Free energy of the five-state Potts antiferromagnet on the king's-move lattice

The infinite king's-move lattice has a site at each integer (x,y). Bonds join sites that differ by (1,0), (0,1), (1,−1) or (1,1). Each site has one of the colours a, b, c, d, e, and δᵢⱼ is 1 for equal colours and 0 otherwise. The Boltzmann weight has a factor (2/3)^δᵢⱼ for each bond. Bound κ = lim Z^(1/N), where Z sums these weights on a rectangle of N sites with free boundaries. The free energy per site is −kT ln κ.

Bounds are rounded outwards (lower ones down, upper ones up), and the gaps between them come from the printed numbers.

Let λₙ and μₙ be the growth factors of Z per row on an open strip and on a cylinder, with rows of n sites. Building Z column by column instead uses a matrix S that is symmetric, because the weights are mirror symmetric. Rayleigh's principle for S, with half of a strip as trial vector, gives κ^(n−m) ≥ λₙ/λₘ for odd m < n, and tr Sⁿ gives κⁿ ≤ μₙ for even n (Calkin–Wilf).

Each growth factor is the top eigenvalue of a transfer matrix T. Rows equivalent under spatial symmetry or any permutation of the states form one class. Entry (i, j) sums the weights of all rows of class j that can follow one of class i.

Strip of 1, on a alone: λ₁ = 14/3.
Strip of 2, on aa, ab: 243T = [680 3780; 630 3618], so λ₂ = (2149 + √4539361)/243 ≈ 17.611.
Cylinder of 2, joined both ways round, on aa, ab: 6561T = [11920 94284; 10476 87318] has the characteristic factor x² − 99238x + 53111376, so μ₂ ≈ 15.043.
Strip of 3, on aaa, aab, aba, abc: 19683T = [35504 375408 275076 752328; 31284 344034 250290 721710; 30564 333720 245916 704214; 27864 320760 234738 699840] maps (46, 43, 42, 41) to (60174368, 56334816, 54957150, 53626860), so 53626860/41 ≤ 19683λ₃ ≤ 56334816/43. Numerically, λ₃ ≈ 66.485.

Each eigenvalue lies between a Rayleigh quotient and the largest ratio (Tv)ᵢ/vᵢ of a positive vector (Collatz–Wielandt), and what follows uses those enclosures unrounded, or the exact values. The table takes the best m, and gives the least gap so far in ln κ over the estimated entropy, Δ ≈ 1.57 per site. The time at n = 5 includes finding μ₅.
n | m | κ ≥ | κ ≤ | gap/Δ | time
2 | 1 | 3.7738 | 3.8786 | 1.7% | <0.01 s
3 | 1 | 3.7745 | – | 1.7% | <0.01 s
4 | 3 | 3.7751 | 3.7766 | 0.025% | 0.03 s
5 | 3 | 3.7751 | – | 0.025% | 0.1 s
6 | 5 | 3.775142 | 3.775173 | 0.00052% | 0.7 s
7 | 5 | 3.775142 | – | 0.00052% | 0.7 s
8 | 7 | 3.77514263 | 3.77514339 | 1.3×10⁻⁵% | 21 s

Parity matters here: μ₃^(1/3) = 3.765 is below κ.

Altogether 1.32843816 ≤ ln κ ≤ 1.32843837. With all weights raised to the powers 1 ∓ 0.001, μ₈ gives κ ≤ 3.77606631 and κ ≤ 3.77422093. As ln κ is convex in that power, chords to κ ≥ 3.77514263 bound its slope, the mean log weight per site: −0.24465 ≤ ⟨ln w⟩ ≤ −0.24417. So the entropy has 1.57260 ≤ ln κ − ⟨ln w⟩ ≤ 1.57309.